The dipole polarizability of Hulthén's screened hydrogen atom (screening 2/3), in three dimensions

One particle moves in the 3D continuum with H = −½∇² + V and V = −(2/3)/(exp(2r/3) − 1). The positive function ψ = [exp(−2r/3) − exp(−4r/3)]/r solves Hψ = Eψ with E = −2/9, and so is the ground state. For W = r cos θ, bound α = 2⟨Wψ|(H − E)⁻¹|Wψ⟩/⟨ψ|ψ⟩ from both sides, using only averages in ψ. Bounds are rounded outwards. Widths are taken from the printed bounds; other table entries, intermediate steps and diagnostics use unrounded values.

As an exception, percentages come from the printed numbers.

The density ψ² has ⟨r⟩ = 13/8, ⟨r²⟩ = 115/32, ⟨r³⟩ = 2595/256 and ⟨r⁴⟩ = 17913/512. With u = rψ′/ψ, ⟨u²⟩ = 53/18, ⟨u²r⟩ = 383/48 and ⟨u²r²⟩ = 2543/96, and by parts ⟨2urᵏ⟩ = −(k + 3)⟨rᵏ⟩. The angular factor Y = cos θ has mean square 1/3, and −r²∇²Y = 2Y.

For a trial response Fψ, the energy above E is ½⟨|∇F|²⟩, so Hylleraas's principle reads α ≥ ⟨4FW − |∇F|²⟩. With F = f(r)Y this is (1/3)⟨4fr − f′² − 2f²/r²⟩. The best multiple of r gives Kirkwood's α ≥ (1/3)×(115/16)²/3 = 13225/2304 ≈ 5.740. Adding r² gives the matrix [3, 13/2; 13/2, 345/16] and source v = (115/16, 2595/128), so f = 1485r/1436 + 1805r²/2872 and α ≥ (1/3)×20.1742 ≈ 6.7247.

From above, take any flow J that carries the induced charge, −∇·(ψ²J) = 2ψ²W. Then ⟨4FW − |∇F|²⟩ = ⟨|J|² − |J − ∇F|²⟩, so α ≤ ⟨|J|²⟩ (Thomson's principle), with no need for a gap. For J = aY r̂ + br∇Y, any a(r) fixes 2b = 2r² + ra′ + (2 + 2u)a, and α ≤ (1/3)⟨a² + 2b²⟩. A purely angular flow gives α ≤ (2/3)⟨r⁴⟩ = 5971/256 ≈ 23.33. For a = c, the bound is (1/6)[17913/128 − 2×(345/16)c + Bc²], with B = 4×(53/18) − 6 = 52/9. At c = 3105/832 it is α ≤ 263909/26624 ≈ 9.913. Two terms have B = [52/9, 149/12; 149/12, 3617/96] and the source 3v, so a = 197775/219512 + 144585r/109756 and α ≤ 6.7330.

With n terms on each side (powers 1, 2, 3, 4, … in f, and one lower in a):
n | ms | α ≥ | α ≤ | width/α
1 | 1 | 5.74 | 9.92 | 62%
2 | 3 | 6.7247 | 6.7330 | 0.12%
3 | 5 | 6.72626 | 6.72662 | 0.0054%
4 | 11 | 6.7263003 | 6.7263041 | 5.6×10⁻⁵%
6 | 24 | 6.72630045 | 6.72630086 | 6.1×10⁻⁶%

Before rounding, the width is exactly ⟨|J − ∇F|²⟩. The flow accounts for 76% of it at n = 1 and 81% at n = 2. Kirkwood's value, 13225/2304, is 15% too low. Read backwards with the last row, Unsöld's α ≤ 2⟨W²⟩/Δ limits the gap Δ from E to this channel's spectrum to at most 0.3562, which says less than the continuum's threshold, 2/9 above E.